Is Seidl's plan optimal for five particles with a Gaussian repulsion?

On a continuous line, the unit cells from x = 0 to 11 have constant densities ρ = A 0.25, B 0.7, C 0.75, D 0.35, E 0.3, F 0.7, G 0.55, H 0.2, J 0.45, K 0.2, L 0.55. Pairs at distance d repel with w = exp(−d²/12.25). V is the least mean repulsion of any plan, a joint distribution of the 5 positions with density ρ.

Bounds on V are rounded outwards (lower ones down, upper ones up), and percentages come from the printed numbers. Numbers after “at least” are rounded down, and those after “within” up, as is the constant κ.

With ∫xρ = 26.05 and ∫x²ρ ≈ 183.967, the mean d² of a pair is at most (1/2)(183.967 − 678.603/5) ≈ 24.12, which would need a fixed centre of mass. As w is falling and convex in d², V ≥ 1.395.

The running totals of ρ are 0.25, 0.95, 1.7, 2.05, 2.35, 3.05, 3.6, 3.8, 4.25, 4.45, 5. Seidl's plan puts particles where they reach t, t + 1, t + 2, t + 3 and t + 4, for t uniform in (0, 1), moving linearly through
t | positions | repulsion, at the unrounded positions
0 | 0, 2.07, 3.86, 5.93, 8.44 | 3.644
0.05 | 0.2, 2.13, 4, 6, 8.56 | 3.686
0.25 | 1, 2.4, 4.67, 6.36, 9 | 3.824
0.35 | 1.14, 2.53, 5, 6.55, 9.5 | 3.647
0.45 | 1.29, 2.67, 5.14, 6.73, 10 | 3.500
0.6 | 1.5, 2.87, 5.36, 7, 10.27 | 3.462
0.7 | 1.64, 3, 5.5, 7.5, 10.45 | 3.369
0.8 | 1.79, 3.29, 5.64, 8, 10.64 | 3.317
0.95 | 2, 3.71, 5.86, 8.33, 10.91 | 3.313
1 | 2.07, 3.86, 5.93, 8.44, 11 | 3.309
Integrating over t gives V ≤ 3.5259. The plan would be optimal if w were convex in d, but w is concave below d ≈ 2.47. The tangent at d = 3.93 stays under w down to 0, and using it on that stretch makes w convex and gives V ≥ 3.2248. The two differ because neighbours come within 1.36.

A plan on cell centres becomes a continuous one, with the same distances, when all particles slide together across their cells. This one gives V ≤ 3.523:
probability | cells | d | repulsion, rounded
0.05 | ACEGK | 2, 4, 6, 9, 2, 4, 7, 2, 5, 3 | 3.388
0.05 | ACFFK | 2, 5, 5, 9, 3, 3, 7, 0, 4, 4 | 3.502
0.05 | ADDHJ | 3, 3, 7, 8, 0, 4, 5, 4, 5, 1 | 3.706
0.05 | ADEHK | 3, 4, 7, 9, 1, 4, 6, 3, 5, 2 | 3.347
0.05 | ADEJJ | 3, 4, 8, 8, 1, 5, 5, 4, 4, 0 | 3.484
0.05 | BCFGK | 1, 4, 5, 8, 3, 4, 7, 1, 4, 3 | 3.769
0.45 | BCFGL | 1, 4, 5, 9, 3, 4, 8, 1, 5, 4 | 3.402
0.05 | BCFHL | 1, 4, 6, 9, 3, 5, 8, 2, 5, 3 | 3.193
0.15 | BDEJJ | 2, 3, 7, 7, 1, 5, 5, 4, 4, 0 | 3.961
0.05 | CCFHL | 0, 3, 5, 8, 3, 5, 8, 2, 5, 3 | 3.561

For a lower bound, take any plan and round each coordinate up or down at random, independently and without bias, to a mesh of spacing h. That adds a variance of h²/6 on average, so if w″ ≤ κ the repulsion rises by at most κh²/6 for each pair, or 5κh²/3 in all. Here w″ peaks at d² = 18.375, and κ = 0.0729 suffices. Whatever the plan, each cell's weight goes equally to its ends, giving node occupations m. So for any potential u on the nodes, the rounded plan costs at least the mesh bound, Σmu + min(repulsion − Σu), minimized over all their configurations. For h = 1, with an optimal u rounded:
x = 0, 1, 2, 3, 4, 5, 6, 7, 8, 9, 10, 11: m = 0.125, 0.475, 0.725, 0.55, 0.325, 0.5, 0.625, 0.375, 0.325, 0.325, 0.375, 0.275; u = 0.348, 0.804, 1.257, 1.55, 1.671, 1.678, 1.53, 1.293, 1.076, 0.721, 0.3, 0
Rounded down, Σmu is 5.7089 and the minimum is −2.2381, with particles at 2, 2, 6, 6 and 10.

Finer meshes, with upper bounds from sliding plans across cells of side h (the best of which stands for V in gap/V), give
h | nodes | mesh bound | 5κh²/3, rounded up | V ≥ | V ≤ | gap/V | time
1 | 12 | 3.470 | 0.122 | 3.348 | 3.523 | 5.0% | 0.04 s
1/2 | 23 | 3.486 | 0.031 | 3.455 | 3.501 | 1.3% | 0.2 s
1/4 | 45 | 3.4901 | 0.0076 | 3.4825 | 3.4938 | 0.32% | 3 s

In the finest mesh plan, particles can coincide, and the centre of mass has variance 0.096, against 0.39 in Seidl's. A particle's mean distance to its nearest neighbour, by its cell, is (uncertified)
cell | A | B | C | D | E | F | G | H | J | K | L
Seidl's plan | 1.73 | 1.43 | 1.51 | 1.61 | 1.76 | 1.92 | 1.69 | 2.00 | 2.52 | 2.95 | 2.91
mesh plan | 2.74 | 1.19 | 0.92 | 0.93 | 1.18 | 1.13 | 1.22 | 2.26 | 0.66 | 3.27 | 3.59

The best of these bounds are 3.4825 ≤ V ≤ 3.4938, so Seidl's plan is too high by at least 0.91%. Changing the range in w = exp(−d²/s), and taking the better of the mesh h = 1/4 and the bounds from Seidl's plan:
s | V ≥ | V ≤ | Seidl's plan | which is
1 | 0.1574 | 0.1575 | 0.1575 | optimal, as the tangent at d = 1.13 leaves w unchanged at all its distances
4 | 1.3999 | 1.4246 | 1.4246 | within 1.8%, but not proved optimal
30.25 | 5.6033 | 5.6096 | 5.6815 | too high by at least 1.2%
110.25 | 8.20242 | 8.20551 | 8.25893 | too high by at least 0.65%